Quantum bond vibrations in a C₁₆H₁₀²⁻ skeleton with two five-membered rings and two six-membered rings

In a Su–Schrieffer–Heeger model without Coulomb terms, 18 π electrons in all, each of spin ½, move on 16 carbon atoms, bonded along 1–2–3–4–5–6–7–8–1, 3–7, 4–12–11–10–9–5, 9–16–15–14–13–10. The one-electron matrix h has −t on each of the 19 bonds, and each t is the coordinate of its own untruncated oscillator, with the potential (t − 1)²/κ and the quantum ω. In units of an unstrained bond's hopping, κ = 0.6 and ω = 0.1. Enclose the ground energy E, counted from the free oscillators' zero-point energy.

Bounds are rounded outwards (lower ones down, upper ones up), and both terms of a bond's energy are rounded so as to lower it. The tables' gaps come from the printed numbers.

At t = 1, det(x + h) = (x − 1)(x + 1)(x¹⁴ − 18x¹² + 125x¹⁰ − 4x⁹ − 426x⁸ + 40x⁷ + 745x⁶ − 132x⁵ − 621x⁴ + 168x³ + 183x² − 64x − 1). The occupied Hückel levels are −2.538, −2.151, −1.620, −1.442, −1.145, −1.000, −0.688, −0.436, 0.015, which before rounding give −22.008. A Lewis structure that doubles 1–8, 2–3, 4–5, 6–7, 9–16, 10–13, 11–12, at t = 1.6, gives E ≤ −7·2.6 = −18.2.

At any geometry the electrons' energy is at least −tr|X| + 2μ, with X = h − μ, and tr|X| ≤ tr(A + XA⁻¹X)/2 for every matrix A > 0. That is quadratic in the t's, so H lies above a set of softened harmonic oscillators. For μ = 0 and a diagonal A, each atom adds −A/2. A bond gains −ct², with c the mean of 1/A on its two atoms, and its ground energy is −c/(1 − κc) + (ω/2)(√(1 − κc) − 1).
A = 2.1, as in McClelland's bound, gives E ≥ −16·1.05 − 19(0.6667 + 0.0078) = −29.6155. Better, take A = 2 on the ten atoms with two bonds and 2.4 on the six atoms with three bonds:
six bonds of type 2–2: c = 1/2, 1 − κc = 7/10, energy −0.7143 − 0.0082
eight bonds of type 2–3: c = 11/24, 1 − κc = 29/40, energy −0.6322 − 0.0075
five bonds of type 3–3: c = 5/12, 1 − κc = 3/4, energy −0.5556 − 0.0067
So E ≥ −(10·2 + 6·2.4)/2 − 6·0.7225 − 8·0.6397 − 5·0.5623 = −29.4641.

From above, relaxing the bonds to t = 1 + κp, with p the bond order, moves the levels to −3.37, −2.90, −2.23, −1.96, −1.52, −1.37, −0.95, −0.61, 0.01, at an elastic cost of 3.906. From the unrounded levels, that determinant gives E ≤ −25.907, and mixing in states with one phonon and one electron–hole pair gives E ≤ −25.962 (20 ms). The unrounded levels' HOMO–LUMO gap goes from 0.773 to 1.118. The tables give upper minus lower bound relative to the upper bound's gain over Hückel, here 3.954. The choice A = |X|, with μ at the Fermi level, makes the inequality exact at one geometry. At the relaxed one its diagonal is 1.91, 1.80, 2.14, 2.08, 2.14, 1.71, 2.19, 1.79, 2.10, 2.15, 1.79, 1.83, 1.80, 1.87, 1.85, 1.82. The first two rows are worked above, and each later bound is a separate certificate with a full matrix A.
A | E ≥ | gap
a number | −29.6155 | 92%
by number of bonds | −29.4641 | 89%
|X| with every t ≈ 1.35 | −26.189 | 5.7%
|X| at the relaxed geometry | −26.136 | 4.4%
optimized (40 ms) | −26.132 | 4.3%

At the relaxed geometry the comparison potential touches the true one and is convex, so for classical nuclei that geometry is the global minimum (to 10⁻⁶ in energy). The optimized A leaves frequencies of 0.67 to 0.86 times ω. Against the determinant it loses 0.225, 1.5% of that in the potential's minimum and 98.5% in zero-point energy, while the phonon admixture gains 0.055. Uncertified:
bonds | Hückel p | relaxed t | mean t in the lower bound
1–2 | 0.66 | 1.40 | 1.39
1–8 | 0.64 | 1.39 | 1.39
2–3 | 0.54 | 1.33 | 1.33
3–4 | 0.47 | 1.27 | 1.27
3–7 | 0.53 | 1.33 | 1.32
4–5 | 0.49 | 1.30 | 1.29
4–12 | 0.57 | 1.34 | 1.33
5–6 | 0.62 | 1.39 | 1.38
5–9 | 0.45 | 1.26 | 1.26
6–7 | 0.51 | 1.30 | 1.30
7–8 | 0.55 | 1.33 | 1.33
9–10 | 0.53 | 1.33 | 1.33
9–16 | 0.60 | 1.36 | 1.35
10–11 | 0.52 | 1.30 | 1.30
10–13 | 0.57 | 1.34 | 1.34
11–12 | 0.72 | 1.45 | 1.44
13–14 | 0.70 | 1.43 | 1.42
14–15 | 0.63 | 1.37 | 1.36
15–16 | 0.69 | 1.42 | 1.42

one change | range of relaxed t | E ≥, relaxed A | E ≥, optimized A | E ≤ | gap
ω = 0.03 | as above | −25.976 | −25.976 | −25.924 | 1.3%
ω = 0.3 | as above | −26.593 | −26.562 | −26.057 | 12%
ω = 0.5 | as above | −27.050 | −26.973 | −26.138 | 20%
ω = 1 | as above | −28.193 | −27.939 | −26.298 | 38%
κ = 0.1 | 1.05 to 1.07 | −22.701 | −22.701 | −22.668 | 5.0%
κ = 0.2 | 1.09 to 1.15 | −23.392 | −23.391 | −23.328 | 4.8%
κ = 0.3 | 1.13 to 1.22 | −24.080 | −24.079 | −23.987 | 4.6%
κ = 1.2 | 1.49 to 1.91 | −30.229 | −30.214 | −29.906 | 3.9%
κ = 1.5 | 1.59 to 2.15 | −32.283 | −32.252 | −31.879 | 3.8%